An expectation value from energy bounds for a cubic potential in three dimensions

(a) A particle in three dimensions has H = −∇² + V with V = 4r³ + 2r² − 4r (ħ²/2m = 1). E₀ is its lowest energy. Enclose ⟨r²⟩₀, the average in the eigenstate of energy E₀.
(b) E₀ is its lowest energy with angular momentum ℓ = 1. The rest is as in (a).
(c) E₀ is its lowest energy with angular momentum ℓ = 2. The rest is as in (a).

Bounds are rounded outwards (lower ones down, upper ones up). Gaps and percentages come from the rounded numbers as printed.

(a) The ground state has no node, so work among radial states. Here ∇²ψ = ψ″ + 2ψ′/r, with weight r².

If H + λO ≥ e, then E₀ + λ⟨O⟩₀ ≥ e. With an upper bound on E₀, each sign of λ bounds ⟨O⟩₀ from one side. Here O = r². The state ψ = e^(−a²r²/2) has ⟨rⁿ⁺²⟩/⟨rⁿ⟩ = (n + 3)/(2a²) and ⟨r⟩ = 2/(√π·a), and kinetic energy 3a²/2. So ⟨H⟩ = 3a²/2 + 16/(√π·a³) + 3/a² − 8/(√π·a), which has a minimum near a = 1.54, and a = 3/2 gives E₀ ≤ 27/8 + 128/(27√π) + 4/3 − 16/(3√π) < 4.374. That decimal is used below.

For real W(r), integrating ‖ψ′ + Wψ‖² by parts gives H = A†A + U, with A = d/dr + W and U = V + div W − W², where div W = W′ + 2W/r (it is enough to treat ψ that vanish near r = 0). As A†A ≥ 0, H ≥ inf U, and a number lies under U if the difference can be written with no negative term.

With λ = 4, V becomes 4r³ + 6r² − 4r. For W = 7r/2 − 5/8 + 1/(8r),
  div W = 21/2 − 5/(4r) + 1/(8r²) and W² = 49r²/4 − 35r/8 + 81/64 − 5/(32r) + 1/(64r²)
  U = 4r³ − 25r²/4 + 3r/8 + 591/64 − 35/(32r) + 7/(64r²)
  r²(U − 101/16) = 4r⁵ − 25r⁴/4 + 3r³/8 + 187r²/64 − 35r/32 + 7/64 = (r − 11/12)²[4r(r − 1/4)² + (37/12)(r − 15/74)² + 351/246716] + (9025/180036)(r − 141/760)² ≥ 0
so H + 4O ≥ 101/16 > 6.312. Hence ⟨O⟩₀ ≥ (101/16 − 4.374)/4 = 3877/8000 > 0.484.

With λ = −4, V becomes 4r³ − 2r² − 4r. For W = 12r/5 − 6/5 + 3/(10r),
  div W = 36/5 − 12/(5r) + 3/(10r²) and W² = 144r²/25 − 144r/25 + 72/25 − 18/(25r) + 9/(100r²)
  U = 4r³ − 194r²/25 + 44r/25 + 108/25 − 42/(25r) + 21/(100r²)
  r²(U − 3/4) = 4r⁵ − 194r⁴/25 + 44r³/25 + 357r²/100 − 42r/25 + 21/100 = (r − 1/4)²[4r(r − 1)² + (56/25)(r − 537/448)² + 2383/89600] + 9r/320 + 23/3200 ≥ 0
so H − 4O ≥ 3/4 = 0.75. Hence ⟨O⟩₀ ≤ (3/4 − 4.374)/(−4) = 453/500 = 0.906.

So 0.484 ≤ ⟨r²⟩₀ ≤ 0.906, a gap of 86% of the observable's standard deviation (0.489). Numerically (uncertified) ⟨r²⟩₀ ≈ 0.6446. On the same scale the lower bound misses it by 33%, and the upper by 53%.

(b) Writing ψ = rYf(r), with Y a spherical harmonic, makes f a radial function in 5 dimensions, with ∇²f = f″ + 4f′/r and weight r⁴.

The state f = e^(−a²r²/2) has ⟨rⁿ⁺²⟩/⟨rⁿ⟩ = (n + 5)/(2a²) and ⟨r⟩ = 8/(3√π·a), and kinetic energy 5a²/2. So ⟨H⟩ = 5a²/2 + 32/(√π·a³) + 5/a² − 32/(3√π·a), which has a minimum near a = 1.61, and a = 8/5 gives E₀ ≤ 32/5 + 125/(16√π) + 125/64 − 20/(3√π) < 9.000. That decimal is used below.

For real W(r), integrating ‖f′ + Wf‖² by parts gives H = A†A + U, with A = d/dr + W and U = V + div W − W², where div W = W′ + 4W/r (it is enough to treat f that vanish near r = 0).

With λ = 3, V becomes 4r³ + 5r² − 4r. For W = 19r/5 − 17/15 + 19/(60r),
  div W = 19 − 68/(15r) + 19/(20r²) and W² = 361r²/25 − 646r/75 + 1661/450 − 323/(450r) + 361/(3600r²)
  U = 4r³ − 236r²/25 + 346r/75 + 6889/450 − 1717/(450r) + 3059/(3600r²)
  r²(U − 23/2) = 4r⁵ − 236r⁴/25 + 346r³/75 + 857r²/225 − 1717r/450 + 3059/3600 = (r − 1/2)²[4r(r − 1)² + (64/25)(r − 437/384)² + 6001/403200] + (1/84)(r − 6/5)² ≥ 0
so H + 3O ≥ 23/2 = 11.5. Hence ⟨O⟩₀ ≥ (23/2 − 9)/3 = 5/6 > 0.833.

With λ = −3, V becomes 4r³ − r² − 4r. For W = 2r,
  div W = 10 and W² = 4r²
  U = 4r³ − 5r² − 4r + 10
  U − 24/5 = 4r³ − 5r² − 4r + 26/5 = (r − 7/6)²(4r + 7/3) + 2(r − 1)² + 13/540 ≥ 0
so H − 3O ≥ 24/5 = 4.8. Hence ⟨O⟩₀ ≤ (24/5 − 9)/(−3) = 7/5 = 1.4.

So 0.833 ≤ ⟨r²⟩₀ ≤ 1.400, a gap of 99% of the observable's standard deviation (0.573). Numerically (uncertified) ⟨r²⟩₀ ≈ 0.9683. On the same scale the lower bound misses it by 24%, and the upper by 75%.

(c) Writing ψ = r²Yf(r), with Y a spherical harmonic, makes f a radial function in 7 dimensions, with ∇²f = f″ + 6f′/r and weight r⁶.

The state f = e^(−a²r²/2) has ⟨rⁿ⁺²⟩/⟨rⁿ⟩ = (n + 7)/(2a²) and ⟨r⟩ = 16/(5√π·a), and kinetic energy 7a²/2. So ⟨H⟩ = 7a²/2 + 256/(5√π·a³) + 7/a² − 64/(5√π·a), which has a minimum near a = 1.67, and a = 5/3 gives E₀ ≤ 175/18 + 6912/(625√π) + 63/25 − 192/(25√π) < 14.149. That decimal is used below.

For real W(r), integrating ‖f′ + Wf‖² by parts gives H = A†A + U, with A = d/dr + W and U = V + div W − W², where div W = W′ + 6W/r (it is enough to treat f that vanish near r = 0).

With λ = 3/2, V becomes 4r³ + 7r²/2 − 4r. For W = 4r − 17/10 + 17/(30r),
  div W = 28 − 51/(5r) + 17/(6r²) and W² = 16r² − 68r/5 + 2227/300 − 289/(150r) + 289/(900r²)
  U = 4r³ − 25r²/2 + 48r/5 + 6173/300 − 1241/(150r) + 2261/(900r²)
  r²(U − 396/25) = 4r⁵ − 25r⁴/2 + 48r³/5 + 1421r²/300 − 1241r/150 + 2261/900 = (r − 2/3)²[4r(r − 13/10)² + (97/30)(r − 637/485)² + 21/9215] + (7921/256500)(r − 91/89)² ≥ 0
so H + (3/2)O ≥ 396/25 = 15.84. Hence ⟨O⟩₀ ≥ (396/25 − 14.149)/(3/2) = 1691/1500 > 1.127.

With λ = −3/2, V becomes 4r³ + r²/2 − 4r. For W = 15r/4 − 17/8 + 3/(4r),
  div W = 105/4 − 51/(4r) + 15/(4r²) and W² = 225r²/16 − 255r/16 + 649/64 − 51/(16r) + 9/(16r²)
  U = 4r³ − 217r²/16 + 191r/16 + 1031/64 − 153/(16r) + 51/(16r²)
  r²(U − 12) = 4r⁵ − 217r⁴/16 + 191r³/16 + 263r²/64 − 153r/16 + 51/16 = (r − 7/10)²[(r − 7/5)²(4r + 803631/249620) + 3611r²/199696 + 779r/178300] + (4489/71320)(r − 2064/1675)² ≥ 0
so H − (3/2)O ≥ 12. Hence ⟨O⟩₀ ≤ (12 − 14.149)/(−3/2) = 2149/1500 < 1.433.

So 1.127 ≤ ⟨r²⟩₀ ≤ 1.433, a gap of 48% of the observable's standard deviation (0.636). Numerically (uncertified) ⟨r²⟩₀ ≈ 1.2675. On the same scale the lower bound misses it by 22%, and the upper by 26%.